Cutting a C₂₄H₁₆ hydrocarbon with five hexagons into fragments: lower bounds in the extended Hubbard model

The molecule is C₂₄H₁₆, with the SMILES C=C(c1ccccc1)c1cc2cccc3ccc4cccc1c4c32. Its 24 carbons, numbered in that order, have one π orbital each, and the 28 bonds are 1–2–…–8, 9–10–…–24, 2–9, 3–8, 9–22, 11–24, 15–24 and 18–23. The Hamiltonian is H = −t Σ hᵢⱼ + U Σ nᵢ↑nᵢ↓ + V Σ (nᵢ − 1)(nⱼ − 1), where hᵢⱼ = Σσ (c†ᵢσ cⱼσ + h.c.) hops along a bond. Here t = 1, U = 3 and V = 0.5 on the bonds, so energies are in units of t.

We bound E₀, the lowest energy of this finite lattice model with 24 π electrons, using interacting pieces of at most six atoms.

Bounds are rounded outwards (lower ones down, upper ones up). Gaps and percentages come from the printed numbers.

From above, the best determinant found, which breaks spin symmetry with |n↑ − n↓| up to 0.71, gives −18.259 and a matrix-product state of bond dimension 300 gives E₀ ≤ −20.482, with a hopping energy of −30.6. For a lower bound, put xᵢ = nᵢ − 1 and qᵢ = xᵢ²/2. Since Σxᵢ = 0, the on-site terms equal 3Σqᵢ. If H is cut into pieces, E₀ is at least the sum of their lowest eigenvalues, each taken over all electron numbers N and spins S (Anderson's bound).

Start with the bonds. Each term is shared equally among those of the 28 pieces that contain it. Like pieces share a row.

piece | how many | N, S | energy ≥
−h₁₂ + 3q₁ + q₂ + (1/2)x₁x₂ | 1 | 2, 0 | −1.3861
−h₂₃ + q₂ + q₃ + (1/2)x₂x₃ | 8 | 2, 0 | −1.7656
−h₃₄ + q₃ + (3/2)q₄ + (1/2)x₃x₄ | 10 | 2, 0 | −1.6599
−h₄₅ + (3/2)(q₄ + q₅) + (1/2)x₄x₅ | 9 | 2, 0 | −1.5616

So E₀ ≥ −1.3861 − 8×1.7656 − 10×1.6599 − 9×1.5616 = −46.1643. The pieces' ground states disagree: ⟨q₂⟩ is 0.162 in {1, 2} but 0.219 in {2, 9} (the symmetry-averaged trial state has 0.162). Moving a little of a term to the piece where it contributes the higher energy raises the sum.

The next table tunes the shares, then adds a free-electron piece that spans the whole graph (its minimum is −Σ|one-electron levels|), and then lets overlapping pieces trade terms Sᵢ·Sⱼ, xᵢxⱼ and longer hops that cancel in the sum. A piece that lies inside a larger one is dropped. A linking piece is a bond that those rings miss, with its neighbours if that makes at most six.

pieces | how many | atoms in each | equal | tuned | free piece | trades | gap/hopping energy | seconds
bonds | 28 | 2 | −46.17 | −46.08 | −30.48 | −30.48 | 33% | 1.8
stars (an atom and its neighbours) | 23 | 3–4 | −26.98 | −23.95 | −23.94 | −23.79 | 11% | 3.7
connected triples | 41 | 3 | −30.24 | −27.81 | −25.72 | −25.65 | 17% | 6.8
hexagons with linking pieces | 7 | 6 | −24.94 | −24.14 | −23.35 | −23.12 | 8.6% | 18
connected sets of four | 70 | 4 | −30.41 | −23.53 | −23.52 | −22.69 | 7.2% | 59
bonds with all their neighbours | 27 | 4–6 | −26.85 | −23.15 | −23.15 | −21.92 | 4.7% | 57

For the bonds with all their neighbours, the three steps remove 58%, 0% and 19% of the equal shares' gap. The connected sets of four end above the hexagons with linking pieces, although the latter have up to six atoms.

Here is a whole certificate on the hexagons with linking pieces, with the shares from the column “free piece” rounded. A piece's slack is its mean in the trial state less its bound.

piece | copies | N, S | energy ≥ | slack
−0.5(h₁₂ + h₃₄ + h₃₈) − 0.7h₂₃ − 0.3h₂₉ + 1.5q₁ + 1.6q₂ + 2.9q₃ + 0.1(q₄ + q₈) − 0.1q₉ + 0.3(x₁x₂ + x₃x₄ + x₃x₈) + 0.5x₂x₃ + 0.1x₂x₉ | 1 | 6, 0 | −1.940 | 0.167
−0.5h₁₂ − 0.3h₂₃ − 0.6h₂₉ − 0.4(h₉,₁₀ + h₉,₂₂) + 1.5q₁ + 1.4q₂ − 0.1q₃ + 3.2q₉ + 0.2q₁₀ + 0.3q₂₂ + 0.2x₁x₂ + 0.4x₂x₉ + 0.5x₉x₁₀ + 0.7x₉x₂₂ | 1 | 6, 0 | −1.609 | 0.197
−0.5(h₃₄ + h₃₈) − (h₄₅ + h₅₆ + h₆₇ + h₇₈) + 0.2q₃ + 2.9(q₄ + q₈) + 3(q₅ + q₆ + q₇) + 0.2(x₃x₄ + x₃x₈) + 0.5(x₄x₅ + x₅x₆ + x₆x₇ + x₇x₈) | 1 | 6, 0 | −4.051 | 0.106
−0.4(h₉,₁₀ + h₁₁,₂₄) − 0.2(h₉,₂₂ + h₂₂,₂₃) − 0.5h₁₀,₁₁ − 0.3h₂₃,₂₄ − 0.1q₉ + 2.8q₁₀ + 1.9q₁₁ + 0.7q₂₂ + 1.5q₂₃ + 1.8q₂₄ − 0.2x₉x₂₂ + 0.5x₁₀x₁₁ + 0.3(x₁₁x₂₄ + x₂₂x₂₃ + x₂₃x₂₄) | 1 | 6, 0 | −1.300 | 0.626
−0.6(h₁₁,₁₂ + h₁₄,₁₅) − (h₁₂,₁₃ + h₁₃,₁₄) − 0.1h₁₅,₂₄ + 1.1q₁₁ + 3(q₁₂ + q₁₃ + q₁₄) + 1.3q₁₅ − 0.1q₂₄ + 0.5(x₁₁x₁₂ + x₁₂x₁₃ + x₁₃x₁₄ + x₁₄x₁₅) + 0.2(x₁₁x₂₄ + x₁₅x₂₄) | 1 | 6, 0 | −2.567 | 0.245
−0.6(h₁₅,₁₆ + h₁₇,₁₈) − 0.3h₁₅,₂₄ − h₁₆,₁₇ − 0.2(h₁₈,₂₃ + h₂₃,₂₄) + 1.7q₁₅ + 3(q₁₆ + q₁₇) + 1.6q₁₈ + 0.9q₂₃ + 1.3q₂₄ + 0.5(x₁₅x₁₆ + x₁₆x₁₇ + x₁₇x₁₈) + 0.3x₁₅x₂₄ + 0.2(x₁₈x₂₃ + x₂₃x₂₄) | 1 | 6, 0 | −2.063 | 0.551
−0.6(h₁₈,₁₉ + h₂₁,₂₂) − 0.1h₁₈,₂₃ − h₁₉,₂₀ − 0.9h₂₀,₂₁ − 0.2h₂₂,₂₃ + 1.4q₁₈ + 3(q₁₉ + q₂₀ + q₂₁) + 2q₂₂ + 0.6q₂₃ + 0.5(x₁₈x₁₉ + x₁₉x₂₀ + x₂₀x₂₁ + x₂₁x₂₂) + 0.3x₁₈x₂₃ + 0.2x₂₂x₂₃ | 1 | 6, 0 | −2.459 | 0.341
−0.1(h₂₉ + h₂₀,₂₁) − 0.2h₉,₁₀ − 0.4(h₉,₂₂ + h₁₁,₁₂ + h₁₄,₁₅ + h₁₅,₁₆ + h₁₇,₁₈ + h₁₈,₁₉ + h₂₁,₂₂) − 0.5(h₁₀,₁₁ + h₂₃,₂₄) − 0.6(h₁₁,₂₄ + h₁₅,₂₄ + h₂₂,₂₃) − 0.7h₁₈,₂₃ | 1 | free | −7.415 | 0.689

So E₀ ≥ −1.940 − 1.609 − 4.051 − 1.300 − 2.567 − 2.063 − 2.459 − 7.415 = −23.404. The slacks add up to 2.922, which is this certificate's gap, and 24% of that lies in the free piece. The best entry in the table of all the cuts gives −21.92 ≤ E₀ ≤ −20.482.